A sum of squares for two coupled anharmonic coordinates

(a) A particle in two dimensions has H = −∇² + V with V = x²y² + 4x² + y²/2 (ħ²/2m = 1). E₀ is its lowest energy. Enclose E₀ between a sum of squares and a Gaussian.
(b) As in (a), with V = x²y² + 4x² + y².
(c) As in (a), with V = x²y² + 4x² + 9y².

Bounds are rounded outwards (lower ones down, upper ones up). Gaps and percentages come from the rounded numbers as printed.

(a) For any real vector field W, H = ΣAᵢ†Aᵢ + U with Aᵢ = ∂ᵢ + Wᵢ and U = V + div W − |W|². So E₀ ≥ min U.

W = (2x/3, 2y/3) has div W = 4/3 and |W|² = 4x²/9 + 4y²/9, so
  U = x²y² + 32x²/9 + y²/18 + 4/3
and E₀ ≥ 4/3 > 1.333.

W = (2x, 7y/10) has div W = 27/10 and |W|² = 4x² + 49y²/100, so
  U = x²y² + y²/100 + 27/10
and E₀ ≥ 27/10 = 2.7.

Upper bound. Let ψ² be Gaussian with variances (α, β) and mean 0, so that its kinetic energy is 1/(4α) + 1/(4β). Here ⟨V⟩ = αβ + 4α + β/2. With α = 1/4 and β = 1/2, E₀ ≤ (1 + 1/2) + (1/8 + 1 + 1/4) = 23/8 = 2.875.

So 2.700 ≤ E₀ ≤ 2.875, a gap of 6.1% of the zero-point energy. Numerically (uncertified) E₀ ≈ 2.8556. On the same scale the lower bounds 1.333 and 2.700 miss it by 53% and 5.4%, and the upper by 0.68%.

(b) W = (x, y) has div W = 2 and |W|² = x² + y², so
  U = x²y² + 3x² + 2
and E₀ ≥ 2.

W = (2x, y) has div W = 3 and |W|² = 4x² + y², so
  U = x²y² + 3
and E₀ ≥ 3.

Upper bound. Here ⟨V⟩ = αβ + 4α + β. With α = 1/4 and β = 1/2, E₀ ≤ (1 + 1/2) + (1/8 + 1 + 1/2) = 25/8 = 3.125.

So 3.000 ≤ E₀ ≤ 3.125, a gap of 4.0% of the zero-point energy. Numerically (uncertified) E₀ ≈ 3.1119. On the same scale the lower bounds 2.000 and 3.000 miss it by 36% and 3.6%, and the upper by 0.42%.

(c) W = (2x, 2y) has div W = 4 and |W|² = 4x² + 4y², so
  U = x²y² + 5y² + 4
and E₀ ≥ 4.

W = (2x, 3y) has div W = 5 and |W|² = 4x² + 9y², so
  U = x²y² + 5
and E₀ ≥ 5.

Upper bound. Here ⟨V⟩ = αβ + 4α + 9β. With α = 1/4 and β = 1/6, E₀ ≤ (1 + 3/2) + (1/24 + 1 + 3/2) = 121/24 < 5.042.

So 5.000 ≤ E₀ ≤ 5.042, a gap of 0.83% of the zero-point energy. Numerically (uncertified) E₀ ≈ 5.0407. On the same scale the lower bounds 4.000 and 5.000 miss it by 21% and 0.81%, and the upper by 0.026%.